Heat-bath dynamics of the paths of a 3-state Markov chain

A doubly infinite sequence of the letters a, b, c is a stationary Markov chain, whose transition matrix is [[3,1,0], [1,1,2], [1,1,2]]/4. At rate 1 each site is redrawn given all the others. Bound the generator's gap Δ in equilibrium.

All bounds are rounded outwards (lower ones down, upper ones up). The percentage width comes from the printed bounds, as does the percentage after “at least”, which is rounded down.

Minus the generator is H = Σhᵢ, with projectors hᵢ = 1 − (conditional average over site i). In each context, with a dot for that site, the odds of a:b:c are
9:1:0 in a·a
3:1:0 in a·b
3:1:2 in b·a c·a
1:1:2 in b·b c·b
0:1:2 in b·c c·c
Elsewhere its value is forced.
The moves connect all fillings of 2 or more sites, so only constants are invariant.

Path coupling gives Δ ≥ κ if a one-site difference between two copies always heals faster, by κ, than it spreads. The same update rule extends to forbidden configurations, so the copies may pass through those. The difference heals at rate 1, and spreads at the total variation by which it shifts a neighbour's law. When the site beyond is a, b, c, that is:
difference | left | right | worst total
a/b | 3/20, 1/4, 1/4 | 2/5, 1/2, 2/3 | 11/12
a/c | 9/10, 1/2, 1/2 | 2/5, 1/2, 2/3 | 47/30
b/c | 3/4, 1/4, 1/4 | 0, 0, 0 | 3/4
So κ = 1 − 47/30 = −17/30, which fails.

On 2 free sites (in parentheses) between fixed ones, the slowest blocks of H are
a(aa,ab,ba,bb,bc)a: [[12,−6,−6,0,0], [−54,69,0,−15,0], [−54,0,84,−10,−20], [0,−45,−30,95,−20], [0,0,−30,−10,40]]/60, characteristic polynomial x(x − 1)(x − 2)(100x² − 200x + 69), eigenvalues 0, (10 − √31)/10, 1, (10 + √31)/10, 2
a(aa,ab,ba,bb,bc)b: [[7,−5,−2,0,0], [−15,20,0,−5,0], [−18,0,33,−5,−10], [0,−15,−5,30,−10], [0,0,−5,−5,10]]/20, characteristic polynomial x(x − 1)(x − 2)(20x² − 40x + 11), eigenvalues 0, (10 − 3√5)/10, 1, (10 + 3√5)/10, 2
a(ab,bb,bc)c: [[3,−3,0], [−9,17,−8], [0,−4,4]]/12, characteristic polynomial x(2x² − 4x + 1), eigenvalues 0, (2 − √2)/2, (2 + √2)/2
b(aa,ab,ba,bb,bc,ca,cb,cc)b (and 1 more with this spectrum): [[9,−3,−2,0,0,−4,0,0], [−9,18,0,−3,0,0,−6,0], [−6,0,19,−3,−6,−4,0,0], [0,−3,−3,18,−6,0,−6,0], [0,0,−3,−3,14,0,0,−8], [−6,0,−2,0,0,17,−3,−6], [0,−3,0,−3,0,−3,15,−6], [0,0,0,0,−4,−3,−3,10]]/12, eigenvalues 0, 1/2, 1 (×2), 3/2, 2 (×3)

A short certificate, checked exactly, is M = {h₁,h₂} + ΣᵢΣ_P aᵢ(P) Pᵢ ≥ 0, where h = ΣP, with one projector P for each context:
context | a₁, a₂ | 1 − Σa
a·a | 0.8, 0.12 | 0.08
a·b | 0.7, 0.22 | 0.08
b·a, c·a | 0.47, 0.45 | 0.08
b·b, c·b | 0.2, 0.72 | 0.08
b·c, c·c | 0, 0.92 | 0.08
The anticommutators have total weight 1 at distance 1, as in H², and farther terms commute and have products ≥ 0. So the translates of M add up to at most H² − 0.08H, and Δ ≥ 0.08.

The transfer matrix on a, b, c is [[3,1,0], [1,1,2], [1,1,2]]/4. From x(2x − 1)(x − 1) = 0 its top eigenvalue is 1, with left vector (2, 1, 1) and right (1, 1, 1). So P(aa) = 3/8, P(ab) = 1/8, P(ba) = 1/16, P(bb) = 1/16, P(bc) = 1/8, P(ca) = 1/16, P(cb) = 1/16, P(cc) = 1/8.

Upper bounds. A test function Σₓe^(ikx)uₓ gives Δ ≤ f/S, its Dirichlet form over its variance, per site. Below, [w] is 1 where the string w occurs and 0 elsewhere. For u = [a] − [c] at k = 0, f sums probability × rate × |change|² over one direction of each move that contributes: (c→a)a 1/16 × 1/2 × 4; (c→a)b 1/16 × 1/4 × 4; (c→b)a 1/16 × 1/6 × 1; (c→b)b 1/16 × 1/4 × 1; (c→b)c 1/8 × 1/3 × 1; a(b→a)a 1/32 × 9/10 × 1; a(b→a)b 1/32 × 3/4 × 1; b(b→a)a 1/64 × 1/2 × 1; b(b→a)b 1/64 × 1/4 × 1; c(b→a)a 1/64 × 1/2 × 1; c(b→a)b 1/64 × 1/4 × 1. S is the Fourier sum of the covariances at all distances. The best few distinct bounds from each length of string, with k the best multiple of π/2 or π/3 for each u:
u | mean | covariance at distance 0, 1, … | k | S | f | Δ ≤
[a] | 1/2 | 1/4, 1/8, 1/16 | 0 | 3/4 | 39/320 | 13/80
[c] | 1/4 | 3/16, 1/16, 1/32 | 0 | 7/16 | 11/96 | 11/42
[a] − [b] | 1/4 | 11/16, 3/16, 3/32 | 0 | 23/16 | 199/480 | 199/690
[a] − [c] | 1/4 | 11/16, 3/8, 3/16 | 0 | 35/16 | 317/960 | 0.151
[aa] | 3/8 | 15/64, 9/64, 9/128 | 0 | 51/64 | 117/640 | 39/170
[cc] | 1/8 | 7/64, 3/64, 1/64 | 0 | 17/64 | 9/64 | 9/17
[aaa] | 9/32 | 207/1024, 135/1024, 81/1024 | 0 | 801/1024 | 153/640 | 136/445
[aab] | 3/32 | 87/1024, −9/1024, −9/1024 | π/3 | 3/32 | 351/5120 | 117/160
Optimizing u on 2, 3, 4, 5, 6 sites (5, 13, 34, 89, 233 parameters, 0.3 s) gives Δ ≤ 0.1448, 0.14345, 0.14338, 0.14337, 0.14337 at k = 0.

Lower bounds. Let εₘ be the least nonzero level of m consecutive terms with the worst fixed boundary. Terms more than 1 apart commute, so their products are ≥ 0, and ‖h‖ ≤ 1. Squaring the block and adding its translates, as Knabe did, then gives Δ ≥ (mεₘ − 1)/(m − 1). Gosset and Mozgunov's weights j(m + 1 − j) on the terms give (28/27)(ε₆ − 3/28) at m = 6. More flexibly, a semidefinite program makes Σᵢⱼhᵢhⱼ/(m − |i − j|) − γΣhᵢ/m + Y⊗1 − 1⊗Y ≥ 0 on the block, where Y acts on the excited states of m − 1 terms, within each class of strings that they connect. Over all translates Y cancels and only distant products are missing, so H² ≥ γH and Δ ≥ γ.
m | largest matrix | εₘ ≥ | that boundary | Knabe | Gosset–Mozgunov | unknowns in Y | γ | seconds
2 | 8 | 0.2928 | a…c | none | none | 16 | 0.124 | 0.05
3 | 21 | 0.2331 | a…c | none | none | 155 | 0.1407 | 0.09
4 | 55 | 0.2023 | a…c | none | 0.00273 | 1180 | 0.14257 | 1
5 | 144 | 0.1849 | a…c | none | 0.0459 | – | not run | 0.05
6 | 377 | 0.1742 | a…c | 0.00904 | 0.0695 | – | not run | 0.5

What mattered at m = 4. Each version of that inequality is limited by a worst block state (uncertified), whose products at distance 0, 1, … add up to about the best γ, in units of its energy. With Y = 0 it has 19, 41, 31, 9% of its energy on successive terms, whereas Y forces equal shares.
version | % of its energy in the leading contexts | products by distance | γ
Y = 0 | a·b: 29, b·b: 24, b·c: 16, a·a: 15, the rest: 16 | 1.000, −1.068, 0.008, 0.0001 | none
no products beyond distance 1 | c·a: 26, b·a: 25, a·a: 13, b·b: 12, the rest: 24 | 1.000, −0.867 | 0.132
full | c·a: 26, b·a: 24, a·a: 13, b·b: 12, the rest: 25 | 1.000, −0.863, 0.006, 0.0002 | 0.14257

So 0.14257 ≤ Δ ≤ 0.14337, a width of 0.56% of the upper bound. The level ε₆ exceeds Δ by at least 21%.